Necessary and sufficient conditions for the finite-range well −ln(r)/r to bind

In the continuum in three dimensions, H = −∇² − g v(r) (ħ = 1, mass ½), with v(r) = −ln(r)/r for r < 1 and v = 0 beyond. For angular momenta ℓ = 0, 1, 4, 5, 6, 7 and 12, bound the coupling at which the first bound state appears.

Bounds and their coefficients are rounded outwards (lower bounds down, sufficient couplings up). The table of lower bounds and the errors come from the printed numbers.

With t = ln r and λ = ℓ + ½, a sector binds exactly when some w(t), which stands for √r times the radial function, has ∫(w′² + λ²w²) dt < g∫q w² dt, where q = r²v. Hölder's inequality and the sharp Sobolev inequality on the line then require g^p I(p) ≥ C(2λ)^(2p−1), with I(p) = ∫q^p dt and C = p^p Γ(p)²/((p − 1)^(p−1) Γ(2p)) (Glaser–Martin–Grosse–Thirring). p = 1 is Bargmann's condition.

I(1) = ∫₀¹ −ln(r) dr = 1, so g ≥ 2λ
I(5/4) ≈ 0.685778, so g ≥ 3.4867λ^(6/5)
I(3/2) ≈ 0.482401, so g ≥ 4.1518λ^(4/3)
I(2) = ∫₀¹ [r ln²(r)] dr = 1/4 = 0.25, so g ≥ 4.6188λ^(3/2)
I(3) = ∫₀¹ [−r² ln³(r)] dr = 2/27 ≈ 0.0740741, so g ≥ 4.5978λ^(5/3)
I(4) = ∫₀¹ [r³ ln⁴(r)] dr = 3/128 = 0.0234375, so g ≥ 4.3854λ^(7/4)
I(6) = ∫₀¹ [r⁵ ln⁶(r)] dr = 5/1944 ≈ 0.00257202, so g ≥ 4.0307λ^(11/6)
p → ∞ is Hardy's bound. q peaks at r ≈ 0.368, where dq/dr = −1 − ln r vanishes, and q ≤ 0.36788 gives g ≥ 2.7182λ².

The resulting lower bounds on g are:
ℓ | p = 1 | 5/4 | 3/2 | 2 | 3 | 4 | 6 | ∞
0 | 1.00 | 1.51 | 1.647 | 1.632 | 1.44 | 1.30 | 1.13 | 0.679
1 | 3.00 | 5.67 | 7.12 | 8.48 | 9.03 | 8.91 | 8.47 | 6.11
4 | 9.00 | 21.1 | 30.8 | 44.0 | 56.3 | 60.9 | 63.52 | 55.0
5 | 11.0 | 26.9 | 40.3 | 59.5 | 78.7 | 86.6 | 91.7 | 82.2
6 | 13.0 | 32.9 | 50.3 | 76.5 | 104 | 116 | 124.6 | 114
7 | 15.0 | 39.1 | 60.9 | 94.8 | 132 | 149 | 162.0 | 152
12 | 25.0 | 72.2 | 120 | 204 | 309 | 364 | 413 | 424

As v never rises, the s wave also needs √g ∫√v dr ≥ π/2 (Calogero–Cohn), and ∫√v dr ≈ 2.50663 gives g ≥ 0.39.

Any trial w gives a sufficient coupling, the left side's integral over the right's. Calogero's has a kink at r = R, and the Sobolev optimizers are smooth.
ℓ = 0: √min(r/R, R/r) with R = 0.26 gives 1/0.47602, or 2.11. √sech(ln(r/0.22)) gives (3π/8)/0.680050, or 1.733.
ℓ = 1: min(r/R, R/r)^(3/2) with R = 0.32 gives 3/0.22166, or 13.54. sech²(3 ln(r/0.26)/4) gives (24/5)/0.518074, or 9.266.
ℓ = 4: min(r/R, R/r)^(9/2) with R = 0.37 gives 9/0.080692, or 111.6. sech⁵(9 ln(r/0.32)/10) gives (1536/77)/0.310353, or 64.28.
ℓ = 5: min(r/R, R/r)^(11/2) with R = 0.37 gives 11/0.066313, or 165.9. sech⁸(11 ln(r/0.32)/16) gives (32768/1105)/0.317570, or 93.38.
ℓ = 6: min(r/R, R/r)^(13/2) with R = 0.37 gives 13/0.056251, or 232. sech⁸(13 ln(r/0.33)/16) gives (32768/935)/0.274014, or 127.90.
ℓ = 7: min(r/R, R/r)^(15/2) with R = 0.35 gives 15/0.048792, or 308. sech⁸(15 ln(r/0.34)/16) gives (98304/2431)/0.240474, or 168.16.
ℓ = 12: min(r/R, R/r)^(25/2) with R = 0.34 gives 25/0.029303, or 854. sech⁸(25 ln(r/0.36)/16) gives (163840/2431)/0.147830, or 456.0.

A validated node count gives the true thresholds, and relative errors are measured from the middle of its interval. The table has them for the better upper bound and for the best finite p above. Its last columns share out the latter's loss, unless that is negligible, between the two inequalities, in the true state (uncertified).
ℓ | between | upper bound's error | p | its error | Hölder's share | Sobolev's
0 | 1.7124 and 1.7125 | 1.2% | 3/2 | 3.8% | 78% | 22%
1 | 9.2112 and 9.2113 | 0.59% | 3 | 2.0% | 78% | 22%
4 | 64.039 and 64.040 | 0.38% | 6 | 0.81% | 67% | 33%
5 | 93.152 and 93.153 | 0.24% | 6 | 1.6% | 61% | 39%
6 | 127.697 and 127.698 | 0.16% | 6 | 2.4% | 58% | 42%
7 | 167.676 and 167.677 | 0.29% | 6 | 3.4% | 56% | 44%
12 | 449.11 and 449.12 | 1.5% | 6 | 8.0% | 54% | 46%